Do the charges −1, −1.2 and 1.2 bind at masses 1, 1/4 and 0.1?

In the 3D continuum (ħ = 1), three particles with masses 1, 1/4 and 0.1 and charges −1, −1.2 and 1.2 have
H = p₁²/2 + 2p₂² + 5p₃² + 1.2/r₁₂ − 1.2/r₁₃ − 1.44/r₂₃.
E is the bottom of the spectrum at zero total momentum.

Final and intermediate bounds are rounded outwards (lower ones down, upper ones up), with their coefficients rounded in the safe direction. Percentages come from the printed numbers.

1. The threshold. The atom 13 has reduced mass 1/11 and energy −18/275 and the atom 23 has reduced mass 1/14 and energy −324/4375, so binding means E < −324/4375 ≈ −0.07406.

2. One exponential. Any state's mean energy bounds E from above. Put r₁₂ = x + y, r₁₃ = x + z, r₂₃ = y + z, with volume r₁₂r₁₃r₂₃ dx dy dz. For the weight exp(−αx − βy − γz), let Π = αβγ. In units of 1/Π³, the overlap (the integral of 1) is 2(α + β + γ)(αβ + αγ + βγ) − 4Π, and the integral of 1/r₁₂ is 2α²β² + (α + β + γ)Π. By parts, ψ = e^(−F) has ⟨p²⟩ = ⟨∇²F⟩/2. Between two exponentials with exponents a, b and a′, b′ at a particle, its p² gives (a + b)(a′ + b′) − (ab′ + a′b)(1 − cos θ), with θ the angle there, and the integral of 1 − cos θ₁ is 4α²(β + γ). Take ψ = exp(−r₁₂/2 − 13r₂₃/2).
ψ² has (α, β, γ) = (1, 14, 13), Π = 182 and overlap 2·28·209 − 4·182 = 10976. 1/r₁₂ gives 2·14² + 5096 = 5488, 1/r₁₃ gives 2·13² + 5096 = 5434 and 1/r₂₃ gives 2·182² + 5096 = 71344.
Then p₁² gives (1/2)·5488 = 2744, p₂² gives (1/2)·5488 + (13/2)·71344 = 466480 and p₃² gives (13/2)·71344 = 463736. The kinetic energy is (1/2)·2744 + 2·466480 + 5·463736 = 3253012 and the net attraction is −1.2·5488 + 1.2·5434 + 1.44·71344 = 102670.56.
Multiplying the exponents by λ gives ⟨H⟩ ≤ 296.38λ² − 9.3540λ. At λ ≈ 0.01578, E ≤ −9.3540²/(4·296.38) ≤ −0.07380. That is 0.35% above −324/4375.

3. Two exponentials. Take ψ = φ + 2χ/3, with φ = exp(−r₁₂ − 10r₁₃ − 3r₂₃) and χ = exp(−r₁₂ − 2r₁₃ − 9r₂₃).
φ² has (α, β, γ) = (22, 8, 26), Π = 4576 and overlap 2·56·956 − 4·4576 = 88768. 1/r₁₂ gives 2·176² + 256256 = 318208, 1/r₁₃ gives 2·572² + 256256 = 910624 and 1/r₂₃ gives 2·208² + 256256 = 342784.
Then p₁² gives 318208 + 10·910624 = 9424448, p₂² gives 318208 + 3·342784 = 1346560 and p₃² gives 10·910624 + 3·342784 = 10134592. The kinetic energy is (1/2)·9424448 + 2·1346560 + 5·10134592 = 58078304 and the net attraction is −1.2·318208 + 1.2·910624 + 1.44·342784 = 1204508.16.
φχ has (α, β, γ) = (14, 14, 24), Π = 4704 and overlap 2·52·868 − 4·4704 = 71456. 1/r₁₂ gives 2·196² + 244608 = 321440, 1/r₁₃ gives 2·336² + 244608 = 470400 and 1/r₂₃ gives 2·336² + 244608 = 470400. The three 1 − cos θ give 29792, 29792 and 64512.
Then p₁² gives 33·71456 − 12·29792 = 2000544, p₂² gives 40·71456 − 12·29792 = 2500736 and p₃² gives 143·71456 − 96·64512 = 4025056. The kinetic energy is (1/2)·2000544 + 2·2500736 + 5·4025056 = 26127024 and the net attraction is −1.2·321440 + 1.2·470400 + 1.44·470400 = 856128.
χ² has (α, β, γ) = (6, 20, 22), Π = 2640 and overlap 2·48·692 − 4·2640 = 55872. 1/r₁₂ gives 2·120² + 126720 = 155520, 1/r₁₃ gives 2·132² + 126720 = 161568 and 1/r₂₃ gives 2·440² + 126720 = 513920.
Then p₁² gives 155520 + 2·161568 = 478656, p₂² gives 155520 + 9·513920 = 4780800 and p₃² gives 2·161568 + 9·513920 = 4948416. The kinetic energy is (1/2)·478656 + 2·4780800 + 5·4948416 = 34543008 and the net attraction is −1.2·155520 + 1.2·161568 + 1.44·513920 = 747302.4.
Relative to φ², the other two have the weights (4/3)·(143/147)³ ≈ 1.227425 and (4/9)·(26/15)³ ≈ 2.314535. The sums are about 305793 for the norm, 170098000 for the kinetic energy and 3985000 for the attraction.
Multiplying the exponents by λ gives ⟨H⟩ ≤ 556.26λ² − 13.031λ. At λ ≈ 0.01171, E ≤ −13.031²/(4·556.26) ≤ −0.07631.

Result: E ≤ −0.07631. The system is bound by at least 0.07631 − 324/4375 ≥ 0.00225, or about 3.0% of the atom's binding energy, which step 2's state missed. A large basis gives −0.07983 (uncertified), so the proof finds about 39% of the binding.
Step 3's state has ⟨1/r₁₂⟩ ≤ 0.0411, ⟨1/r₁₃⟩ ≈ 0.0713 and ⟨1/r₂₃⟩ ≈ 0.0808. So it stays below −324/4375 while the coefficient of 1/r₁₂ is under 1.2 + 0.00225/0.0411 ≥ 1.254.

Second case. Three particles with masses 1, 1/4 and 0.1 and charges −1, −1 and 3/2 have
H = p₁²/2 + 2p₂² + 5p₃² + 1/r₁₂ − 3/(2r₁₃) − 3/(2r₂₃).

1. The threshold. The atom 13 has reduced mass 1/11 and energy −9/88 and the atom 23 has reduced mass 1/14 and energy −9/112, so binding means E < −9/88 ≈ −0.10227. Far away, particle 2 feels −1/(2r), which guarantees some binding but not how much.

2. One exponential. Take ψ = exp(−r₁₂/2 − 5r₁₃/2 − r₂₃).
ψ² has (α, β, γ) = (6, 3, 7), Π = 126 and overlap 2·16·81 − 4·126 = 2088. 1/r₁₂ gives 2·18² + 2016 = 2664, 1/r₁₃ gives 2·42² + 2016 = 5544 and 1/r₂₃ gives 2·21² + 2016 = 2898.
Then p₁² gives (1/2)·2664 + (5/2)·5544 = 15192, p₂² gives (1/2)·2664 + 2898 = 4230 and p₃² gives (5/2)·5544 + 2898 = 16758. The kinetic energy is (1/2)·15192 + 2·4230 + 5·16758 = 99846 and the net attraction is −2664 + (3/2)·5544 + (3/2)·2898 = 9999.
Multiplying the exponents by λ gives ⟨H⟩ ≤ 47.8190λ² − 4.78879λ. At λ ≈ 0.05007, E ≤ −4.78879²/(4·47.8190) ≤ −0.11989. That is 17.2% below −9/88.

3. Two exponentials. Take ψ = φ + χ, with φ = exp(−r₁₂ − 4r₁₃ − 7r₂₃) and χ = exp(−2r₁₂ − 8r₁₃ − r₂₃).
φ² has (α, β, γ) = (10, 16, 22), Π = 3520 and overlap 2·48·732 − 4·3520 = 56192. 1/r₁₂ gives 2·160² + 168960 = 220160, 1/r₁₃ gives 2·220² + 168960 = 265760 and 1/r₂₃ gives 2·352² + 168960 = 416768.
Then p₁² gives 220160 + 4·265760 = 1283200, p₂² gives 220160 + 7·416768 = 3137536 and p₃² gives 4·265760 + 7·416768 = 3980416. The kinetic energy is (1/2)·1283200 + 2·3137536 + 5·3980416 = 26818752 and the net attraction is −220160 + (3/2)·265760 + (3/2)·416768 = 803632.
φχ has (α, β, γ) = (15, 11, 20), Π = 3300 and overlap 2·46·685 − 4·3300 = 49820. 1/r₁₂ gives 2·165² + 151800 = 206250, 1/r₁₃ gives 2·300² + 151800 = 331800 and 1/r₂₃ gives 2·220² + 151800 = 248600. The three 1 − cos θ give 27900, 16940 and 41600.
Then p₁² gives 50·49820 − 16·27900 = 2044600, p₂² gives 24·49820 − 15·16940 = 941580 and p₃² gives 99·49820 − 60·41600 = 2436180. The kinetic energy is (1/2)·2044600 + 2·941580 + 5·2436180 = 15086360 and the net attraction is −206250 + (3/2)·331800 + (3/2)·248600 = 664350.
χ² has (α, β, γ) = (20, 6, 18), Π = 2160 and overlap 2·44·588 − 4·2160 = 43104. 1/r₁₂ gives 2·120² + 95040 = 123840, 1/r₁₃ gives 2·360² + 95040 = 354240 and 1/r₂₃ gives 2·108² + 95040 = 118368.
Then p₁² gives 2·123840 + 8·354240 = 3081600, p₂² gives 2·123840 + 118368 = 366048 and p₃² gives 8·354240 + 118368 = 2952288. The kinetic energy is (1/2)·3081600 + 2·366048 + 5·2952288 = 17034336 and the net attraction is −123840 + (3/2)·354240 + (3/2)·118368 = 585072.
Relative to φ², the other two have the weights 2·(16/15)³ ≈ 2.427259 and (44/27)³ ≈ 4.327796. The sums are about 363663.4 for the norm, 137158400 for the kinetic energy and 4948254 for the attraction.
Multiplying the exponents by λ gives ⟨H⟩ ≤ 377.158λ² − 13.6066λ. At λ ≈ 0.01804, E ≤ −13.6066²/(4·377.158) ≤ −0.12272.

Result: E ≤ −0.12272. The system is bound by at least 0.12272 − 9/88 ≥ 0.02044, or about 20.0% of the atom's binding energy. A large basis gives −0.12723 (uncertified), so the proof finds about 82% of the binding.
Step 3's state has ⟨1/r₁₂⟩ ≤ 0.0624, ⟨1/r₁₃⟩ ≈ 0.129 and ⟨1/r₂₃⟩ ≈ 0.0760. So it stays below −9/88 while the coefficient of 1/r₁₂ is under 1 + 0.02044/0.0624 ≥ 1.32.